The ground-state spin of Cu₈Ni₈ as a polyhedron of 12 triangles and 8 quadrilaterals

Sites 1, 4, 6, 8, 10, 12, 14, 16 are Cu²⁺ (s = 1/2); sites 2, 3, 5, 7, 9, 11, 13, 15 are Ni²⁺ (s = 1). H = Σ J Sᵢ·Sⱼ over 34 bonds (model values, cm⁻¹):
J = 60 on 5–12, 6–13, 7–16, 8–9
J = 20 on the path 3–4–…–8, the path 9–10–…–16, 1–2, 1–3, 1–7, 2–4, 2–8, 3–6, 5–8, 6–12, 6–16, 8–12, 8–16, 9–12, 9–16, 10–15, 11–14, 13–16
J = −4 on 2–3, 11–15
Without diagonalizing, which total spin from 0 to 12 has the least energy E(S)? M is the total Sᶻ.

Bounds are rounded outwards (lower ones down, upper ones up). Differences and the percentage come from the printed bounds.

Lieb–Mattis fails on the loop 5–6–12–5, with its 3 antiferromagnetic bonds. A best collinear state turns 2, 3, 5, 7, 9, 11, 13, 15 down and frustrates 6–12, 6–16, 8–12, 8–16, for an energy −388 + 2×20 = −348 and |M| = 4. A matrix-product state certifies E(4) ≤ −461.39. Any sector with a lower bound above that is out.

Split H − 72M into solvable pieces and their symmetry images, whose minima add up to a lower bound. S(A) sums the spins on the sites A, and a ⊗ b → c gives the sizes of two spins and of their sum. M′ is a piece's own M:
  (40/3) S₁·S₇ − 20M′ is least at 1/2 ⊗ 1 → 1/2: (40/3)×(−1) − 20×(1/2) = −70/3; likewise S₄·S₅, S₉·S₁₀ and S₁₃·S₁₄
  −4 S₂·S₃ is least at 1 ⊗ 1 → 2: 4×(−1) = −4; likewise S₁₁·S₁₅
  (32/3) S₁·S(2,3) − (80/3)M′ is least at 1/2 ⊗ 2 → 3/2: (32/3)×(−3/2) − (80/3)×(3/2) = −56; likewise S₄·S(2,3), S₁₀·S(11,15) and S₁₄·S(11,15)
  (20/3) S₅·S(4,12) − (20/3)M′ is least at 1 ⊗ 1 → 0: (20/3)×(−2) − (20/3)×0 = −40/3; likewise S₇·S(1,16), S₉·S(8,10) and S₁₃·S(6,14)
  (40/3) S₆·S(3,13) is least at 1/2 ⊗ 2 → 3/2: (40/3)×(−3/2) = −20; likewise S₈·S(2,9), S₁₂·S(5,11) and S₁₆·S(7,15)
  (10/3) S₆·S(3,5,13) is least at 1/2 ⊗ 3 → 5/2: (10/3)×(−2) = −20/3 [8 images]
  5 S(5,6,12)² − 10M′ is least at spin 0: 5×0 − 10×0 = 0 [8 images]
  (28/3) S(1,4)·S(2,3) − (56/3)M′ is least at 1 ⊗ 2 → 1: (28/3)×(−3) − (56/3)×1 = −140/3; likewise S(10,14)·S(11,15)
  (20/3) S(5,9)·S(8,12) − (38/3)M′ is least at 2 ⊗ 1 → 1: (20/3)×(−3) − (38/3)×1 = −98/3; likewise S(5,13)·S(6,12), S(6,16)·S(7,13) and S(7,9)·S(8,16)
Bonds in several pieces get their full J: 32/3 + 28/3 = 20 on 1–2; 40/3 + 20/3 = 20 on 1–7; 40/3 + 2×10/3 = 20 on 2–8; 10 + 20/3 + 10/3 = 20 on 5–6; 40/3 + 2×10 + 3×20/3 + 2×10/3 = 60 on 5–12; 2×10 = 20 on 6–12 (and bonds equivalent by symmetry). The pieces' fields total 80/3 + 20 + 56/3 + 20/3 = 72 on 1, 4, 10, 14; 2×80/3 + 56/3 = 72 on 2, 3, 11, 15; 20 + 2×38/3 + 2×10 + 20/3 = 72 on 5, 7, 9, 13; 2×38/3 + 4×10 + 20/3 = 72 on 6, 8, 12, 16. Subtract the squares' s(s+1) terms, 140. The sum is −4×70/3 − 2×4 − 4×56 − 4×40/3 − 4×20 − 8×20/3 − 2×140/3 − 4×98/3 − 140 = −876, so at M = S, E(S) ≥ −876 + 72S. That reaches −461.39 at S ≈ 5.76, and excludes S ≥ 6.

A moment bound minimizes ⟨H⟩ requiring only ⟨O†O⟩ ≥ 0 for spin polynomials O of a given degree, and that S² acts as S(S+1) in the moments used. Optimality adds two facts about a sector's lowest state: ⟨[H, Sᵢ·Sⱼ×Sₖ]⟩ = 0, and ⟨[O, [H, O]]⟩ ≥ 0 for O = Σ c Sᵢ·Sⱼ. Certified bounds on E(S) (costs are for S = 4), with a dash where one wasn't run:
S | multiplets | degree 1 (26 moments, <0.1 s) ≥ | degree 2 (963, 2 s) ≥ | + optimality (963, 3 s) ≥ | trial ≤
0 | 15,190 | −681.07 | −402.52 | – | –
1 | 40,304 | −736.95 | −420.69 | – | –
2 | 52,456 | −774.31 | −436.33 | – | –
3 | 50,456 | −808.52 | −450.18 | −449.31 | −446.04
4 | 38,992 | −834.23 | −463.41 | −462.77 | −461.39
5 | 24,852 | −787.27 | −417.60 | −415.65 | −408.99
The spins not listed are already excluded.

Degree 1 removes none; degree 2 removes S = 0 to 3 and 5. E(4) is enclosed to 1.38 cm⁻¹ (0.30% of 461.39). So the ground state has S = 4, as the collinear state suggests. The lowest level of another spin lies between −449.31 + 461.39 = 12.08 and −446.04 + 462.77 = 16.73 cm⁻¹ higher.

Uncertified mean ⟨Sᶻᵢ⟩ at M = S = 4 in the last relaxation (trial state in brackets): −0.35 (−0.36) on {1,4,10,14}, 0.87 (0.88) on {2,3,11,15}, 0.80 (0.80) on {5,7,9,13}, −0.32 (−0.32) on {6,8,12,16}.